The anatomy of a DQG certificate for MgCH₂ with Mg–C at 3 Å, (8e, 10o)

The model geometry is Cs, with these bond lengths in Å: Mg–C 2.06; each C–H 1.12. Angles: H1–C–H2 105°, H1–C–Mg 107°. From there Mg–C is set to 3 Å, the pieces moving rigidly. H is the Coulomb Hamiltonian of 8 electrons in the 10 natural orbitals of a ¹A′ CASSCF/def2-SVP solution, with 6 inner orbitals (5 a′, 1 a″) kept full. This finite model is defined by its integrals in double precision, and its lower bounds say nothing about the continuum.

Orbitals (Cs labels; main atomic weights; outer means beyond the valence shells):
1 (a′): σ(C–H); H 1s 45%, C 2s 39%
2 (a″): σ(C–H); C 2p 53%, H 1s 46%
3 (a′): σ(Mg–C); C 2p 43%, Mg 3s 32%
4 (a′): σ*(Mg–C); Mg 3s 51%, C 2p 31%
5 (a′): σ(Mg–C); C 2p 57%, Mg 3p 32%
6 (a′): σ*(Mg–C); Mg 3p 55%, C 2p 29%
7 (a″): σ*(C–H); H 1s 53%, C 2p 43%
8 (a′): σ*(C–H); H 1s 49%, C 2s 21%
9 (a′), 10 (a″): outer

The determinant Φ with occupations |2222000000⟩ lies at −238.3675 hartree. E is H's lowest singlet eigenvalue, in millihartree (mEh) from there, and −E will be called the correlation energy. Which spin and symmetry blocks of the D, Q and G conditions carry the lower bound, and which squares hold its slack?

Energy bounds are rounded outwards (lower ones down, upper ones up). The gaps and percentages that follow come from the printed numbers, except the channels' shares in Φ and Ψ, which are rounded to add up to 100%.

⟨H⟩ is linear in the one- and two-electron density matrices (the moments), so its minimum under conditions that every state obeys is a lower bound, here certified in interval arithmetic. The minimizing moments are called the optimum. With annihilators a, occupations n = a†a and their total N, ⟨B†B⟩ ≥ 0 for any linear combination B of monomials aa (D), a†a† (Q) or a†a (G). The moments are spin-invariant, and obey the sum rules ⟨X(N − 8)⟩ = ⟨XS_z⟩ = 0 for X = 1 or a†a. So the 8 electrons form 10 singlet and 18 triplet pairs, and the 12 holes 21 and 45. The singlet operators are P(p,q) = (a_p↑a_q↓ + a_q↑a_p↓)/√2, P(p,p) = a_p↑a_p↓ and C(p,q) = (a†_p↑a_q↑ + a†_p↓a_q↓)/√2, and the triplets are represented by R(p,q) = a_p↑a_q↑ and M(p,q) = a†_p↑a_q↓. Each condition thus splits into a singlet and a triplet channel, which are matrices with a row for each operator.

Full CI (7,028 ¹A′ functions) gives a state Ψ with the leading weights |2222000000⟩ 0.798, |2220200000⟩ 0.134, |2211110000⟩ 0.014, |2202020000⟩ 0.0081, |1122001100⟩ 0.0048, |2022002000⟩ 0.0038 and occupations 1.977, 1.970, 1.944, 1.688, 0.306, 0.045, 0.027, 0.024, 0.012, 0.006. Ψ proves E ≤ −124.9 and is numerically exact, so a lower bound's gap to that is its own slack. DQG gives E ≥ −151.7 in 1.9 s, a gap of 26.8 mEh, or 21% of the correlation energy.

The multipliers found write H − L = Σ w B†B, with L the bound and w ≥ 0 in mEh, up to the sum rules and the spin average. So in Φ the squares add up to −L = 151.7 mEh. These are the largest, with the leading terms of each normalized B (all such details are uncertified).
block | terms of B that annihilate Φ | its other terms | w | ⟨B†B⟩ in Φ | product
G singlet A′ | 0.47 C(1,8) + 0.44 C(2,7) + 0.30 C(2,10) + … | 0.13 C(4,4) − 0.11 C(5,4) − 0.10 C(1,1) + 0.10 C(7,2) + 0.09 C(6,3) + … | 1248 | 0.046 | 57.4
Q singlet A′ | 0.71 P†(1,1) + 0.44 P†(2,2) + 0.27 P†(3,3) + … | 0.11 P†(5,5) + 0.08 P†(5,6) + 0.08 P†(7,7) + 0.06 P†(6,6) + 0.05 P†(8,8) + … | 293 | 0.036 | 10.5
Q singlet A′ | 0.61 P†(4,4) + 0.45 P†(3,3) − 0.31 P†(4,5) + … | 0.27 P†(5,5) + 0.06 P†(6,6) + … | 130 | 0.077 | 10.0
D singlet A′ | 0.75 P(10,10) − 0.53 P(7,10) + 0.32 P(7,7) + … | 0.07 P(2,2) + 0.06 P(3,3) + 0.05 P(3,4) + 0.05 P(1,1) + 0.03 P(4,4) | 596 | 0.013 | 7.75
That is 56% of the sum.

In Ψ they add up to the gap, and the bound would be exact if every B annihilated Ψ. These are the largest there.
block | terms of B that annihilate Φ | its other terms | w | ⟨B†B⟩ in Ψ | product
G singlet A′ | 0.43 C(1,5) + 0.39 C(1,6) − 0.38 C(3,6) + … | −0.14 C(4,4) + 0.11 C(3,3) − 0.07 C(5,3) + 0.06 C(5,1) − 0.06 C(6,4) + … | 286 | 0.0060 | 1.72
G singlet A′ | 0.45 C(2,10) − 0.32 C(2,7) − 0.29 C(8,8) + … | −0.27 C(1,1) + 0.26 C(3,3) + 0.20 C(4,4) − 0.18 C(2,2) − 0.04 C(7,2) + … | 672 | 0.0022 | 1.48
G singlet A″ | 0.44 C(1,2) + 0.41 C(2,8) + 0.33 C(8,7) + … | 0.04 C(8,2) + 0.03 C(9,2) + 0.03 C(7,3) + 0.03 C(7,4) − 0.03 C(10,1) + … | 832 | 0.0017 | 1.41
G singlet A′ | 0.47 C(1,8) + 0.44 C(2,7) + 0.30 C(2,10) + … | 0.13 C(4,4) − 0.11 C(5,4) − 0.10 C(1,1) + 0.10 C(7,2) + 0.09 C(6,3) + … | 1248 | 0.00099 | 1.24
That is 22% of the sum.

Each channel's share of those two sums, over all its squares before rounding, and the bound without it:
channel | rows | in Φ | in Ψ | E ≥ without it | factor on the gap
D singlet | 55 | 13% | 13% | −163.9 | ×1.46
D triplet | 45 | < 1% | 11% | −158.0 | ×1.24
Q singlet | 55 | 16% | 9% | −161.4 | ×1.36
Q triplet | 45 | < 1% | < 1% | −151.7 | ×1.00
G singlet | 100 | 58% | 46% | −888 | ×28.5
G triplet | 100 | 13% | 21% | −164.3 | ×1.47

Without the G singlet, the optimum violates G, for example on orbitals 2 [σ(C–H)], 3 [σ(Mg–C)], 4 [σ*(Mg–C)], 5 [σ(Mg–C)], 6 [σ*(Mg–C)] and 7 [σ*(C–H)]. Take B₁ = a†₆↓a₅↓, B₂ = a†₃↓a₄↓ and B₃ = a†₂↑a₇↑.
rounded mean of | Ψ | optimum
B₁†B₁ = n₅↓(1−n₆↓) = n₅↓ − n₅↓n₆↓ | 0.148 | 0.454
B₂†B₂ = (1−n₃↓)n₄↓ = n₄↓ − n₃↓n₄↓ | 0.022 | 0.223
B₃†B₃ = (1−n₂↑)n₇↑ = n₇↑ − n₂↑n₇↑ | 0.010 | 0.095
B₁†B₂ = a†₅↓a₆↓a†₃↓a₄↓ = a†₃↓a†₅↓a₆↓a₄↓ | −0.006 | −0.174
B₁†B₃ = a†₅↓a₆↓a†₂↑a₇↑ = −a†₂↑a†₅↓a₇↑a₆↓ | 0.003 | 0.183
B₂†B₃ = a†₄↓a₃↓a†₂↑a₇↑ = −a†₂↑a†₄↓a₇↑a₃↓ | −0.001 | 0.090
For B = B₁ + B₂ − B₃, the last column gives ⟨B†B⟩ = 0.454 + 0.223 + 0.095 − 2×0.174 − 2×0.183 − 2×0.090 = −0.122, against 0.164 in Ψ.

Without the G triplet, the optimum violates G, for example on orbitals 2 [σ(C–H)] and 7 [σ*(C–H)]. Take B₁ = a†₇↑a₇↓ and B₂ = a†₂↑a₂↓.
rounded mean of | Ψ | optimum
B₁†B₁ = (1−n₇↑)n₇↓ = n₇↓ − n₇↑n₇↓ | 0.0072 | 0.0026
B₂†B₂ = (1−n₂↑)n₂↓ = n₂↓ − n₂↑n₂↓ | 0.0076 | 0.0001
B₁†B₂ = a†₇↓a₇↑a†₂↑a₂↓ = a†₂↑a†₇↓a₇↑a₂↓ | −0.0032 | −0.0044
In the last column the cross term's size exceeds the Cauchy–Schwarz limit √(0.0026×0.0001) = 0.0005. For B = B₁ + B₂, ⟨B†B⟩ = 0.0026 + 0.0001 − 2×0.0044 = −0.0061, against 0.0084 in Ψ.

Without the D singlet, the optimum violates D, for example on orbitals 4 [σ*(Mg–C)], 5 [σ(Mg–C)] and 6 [σ*(Mg–C)]. Take B₁ = a₄↓a₄↑, B₂ = a₅↓a₅↑ and B₃ = a₆↓a₆↑.
rounded mean of | Ψ | optimum
B₁†B₁ = n₄↑n₄↓ | 0.830 | 0.789
B₂†B₂ = n₅↑n₅↓ | 0.141 | 0.173
B₃†B₃ = n₆↑n₆↓ | 0.011 | 0.017
B₁†B₂ = a†₄↑a†₄↓a₅↓a₅↑ | −0.339 | −0.360
B₁†B₃ = a†₄↑a†₄↓a₆↓a₆↑ | 0.002 | −0.050
B₂†B₃ = a†₅↑a†₅↓a₆↓a₆↑ | 0.000 | −0.023
For B = B₁ + 2B₂ + 2B₃, the last column gives ⟨B†B⟩ = 0.789 + 4×0.173 + 4×0.017 − 4×0.360 − 4×0.050 − 8×0.023 = −0.275, against 0.090 in Ψ.

Without the Q singlet, the optimum violates Q, for example on orbitals 3 [σ(Mg–C)], 4 [σ*(Mg–C)] and 5 [σ(Mg–C)]. Take B₁ = a†₅↑a†₅↓, B₂ = a†₄↑a†₄↓ and B₃ = a†₃↑a†₃↓.
rounded mean of | Ψ | optimum
B₁†B₁ = (1−n₅↑)(1−n₅↓) = 1 − n₅↑ − n₅↓ + n₅↑n₅↓ | 0.836 | 0.753
B₂†B₂ = (1−n₄↑)(1−n₄↓) = 1 − n₄↑ − n₄↓ + n₄↑n₄↓ | 0.142 | 0.164
B₃†B₃ = (1−n₃↑)(1−n₃↓) = 1 − n₃↑ − n₃↓ + n₃↑n₃↓ | 0.013 | 0.030
B₁†B₂ = a₅↓a₅↑a†₄↑a†₄↓ = a†₄↑a†₄↓a₅↓a₅↑ | −0.339 | −0.348
B₁†B₃ = a₅↓a₅↑a†₃↑a†₃↓ = a†₃↑a†₃↓a₅↓a₅↑ | −0.009 | −0.097
B₂†B₃ = a₄↓a₄↑a†₃↑a†₃↓ = a†₃↑a†₃↓a₄↓a₄↑ | 0.004 | −0.061
For B = B₁ + 2B₂ + 2B₃, the last column gives ⟨B†B⟩ = 0.753 + 4×0.164 + 4×0.030 − 4×0.348 − 4×0.097 − 8×0.061 = −0.739, against 0.096 in Ψ.

Without the D triplet, the optimum violates D, for example on orbitals 3 [σ(Mg–C)], 6 [σ*(Mg–C)] and 9 [outer]. Take B₁ = a₉↑a₃↑ and B₂ = a₆↑a₃↑.
rounded mean of | Ψ | optimum
B₁†B₁ = n₃↑n₉↑ | 0.0038 | 0.0032
B₂†B₂ = n₃↑n₆↑ | 0.0063 | −0.0005
B₁†B₂ = n₃↑a†₉↑a₆↑ | 0.0019 | 0.0042
The last column's −0.0005 for B₂ is already impossible, and the cross term makes it worse. For B = B₁ − B₂, ⟨B†B⟩ = 0.0032 − 0.0005 − 2×0.0042 = −0.0057, against 0.0063 in Ψ.

Dropping a single symmetry block of G gives these lower bounds, and factors on the gap.
symmetry | rows | singlet | triplet
A′ | 58 | −862 (×27.5) | −163.2 (×1.43)
A″ | 42 | −171.9 (×1.75) | −153.0 (×1.05)